Moments of a positive wave function for a sextic potential in three dimensions

(a) A particle in three dimensions has H = −∇² + V with V = r⁶ + 2r⁴ − 2r² (ħ²/2m = 1). E₀ is its lowest energy with angular momentum ℓ = 1. Enclose E₀ by the method of Handy and Bessis, with no trial state.
(b) As in (a), with ℓ = 2.

Bounds are rounded outwards (lower ones down, upper ones up). Gaps and percentages come from the rounded numbers as printed.

(a) Writing ψ = rYf(r), with Y a spherical harmonic, makes f a radial function in 5 dimensions, with ∇²f = f″ + 4f′/r and weight r⁴.

The lowest eigenfunction f is positive, so μₙ = (r²ⁿ e^(−r⁴/4 − r²/2), f) are moments of a positive measure; set μ₀ = 1. Moving H onto the test function gives Eμₙ = (H(r²ⁿ e^(−r⁴/4 − r²/2)), f), which fixes each next moment.

Eμ₀ = 5μ₀ + 4μ₁ gives μ₁ = (E − 5)/4. Now μ₁ ≥ 0, that is E ≥ 5.

Eμ₁ = −10μ₀ + 9μ₁ + 8μ₂ gives μ₂ = (E² − 14E + 85)/32. By Cauchy–Schwarz, μ₀μ₂ − μ₁² ≥ 0, that is −E² + 6E + 35 ≥ 0. Its real zeros are near −3.63 and 9.6332. It is negative for E ≥ 9.64, so E₀ < 9.64.

Eμ₂ = −28μ₁ + 13μ₂ + 12μ₃ gives μ₃ = (E³ − 27E² + 491E − 2225)/384. By Cauchy–Schwarz, μ₁μ₃ − μ₂² ≥ 0, that is −E⁴ + 20E³ + 154E² − 2220E + 575 ≥ 0. Its real zeros are near −11.3, 0.264, 8.5464 and 22.5. It is negative on [5, 8.54], so E₀ > 8.54.

Eμ₃ = −54μ₂ + 17μ₃ + 16μ₄ gives μ₄ = (E⁴ − 44E³ + 1598E² − 19644E + 92905)/6144. By Cauchy–Schwarz, μ₂μ₄ − μ₃² ≥ 0, that is −E⁶ + 42E⁵ + 53E⁴ − 13412E³ + 66329E² − 171430E + 3888275 ≥ 0. Its real zeros are near −17.9, 9.2211, 20.5 and 33.2. It is negative on [9.23, 9.64], so E₀ < 9.23.

So 8.54 ≤ E₀ ≤ 9.23, a gap of 7.4% of the height above the bottom of the well (9.35). Numerically (uncertified) E₀ ≈ 8.935. On the same scale the lower bounds 5.00 and 8.54 miss it by 42% and 4.2%, and the upper bounds 9.64 and 9.23 by 7.5% and 3.2%.

(b) Writing ψ = r²Yf(r), with Y a spherical harmonic, makes f a radial function in 7 dimensions, with ∇²f = f″ + 6f′/r and weight r⁶.

Eμ₀ = 7μ₀ + 6μ₁ gives μ₁ = (E − 7)/6. Now μ₁ ≥ 0, that is E ≥ 7.

Eμ₁ = −14μ₀ + 11μ₁ + 10μ₂ gives μ₂ = (E² − 18E + 161)/60. By Cauchy–Schwarz, μ₀μ₂ − μ₁² ≥ 0, that is −E² + 8E + 119 ≥ 0. Its real zeros are near −7.62 and 15.619. It is negative for E ≥ 15.7, so E₀ < 15.7.

Eμ₂ = −36μ₁ + 15μ₂ + 14μ₃ gives μ₃ = (E³ − 33E² + 791E − 4935)/840. By Cauchy–Schwarz, μ₁μ₃ − μ₂² ≥ 0, that is −E⁴ + 26E³ + 294E² − 5894E − 4361 ≥ 0. Its real zeros are near −15.7, −0.716, 13.4366 and 28.9. It is negative on [7, 13.43], so E₀ > 13.43.

So 13.43 ≤ E₀ ≤ 15.70, a gap of 15% of the height above the bottom of the well (14.8). Numerically (uncertified) E₀ ≈ 14.384. On the same scale the lower bounds 7.00 and 13.43 miss it by 50% and 6.4%, and the upper by 8.9%.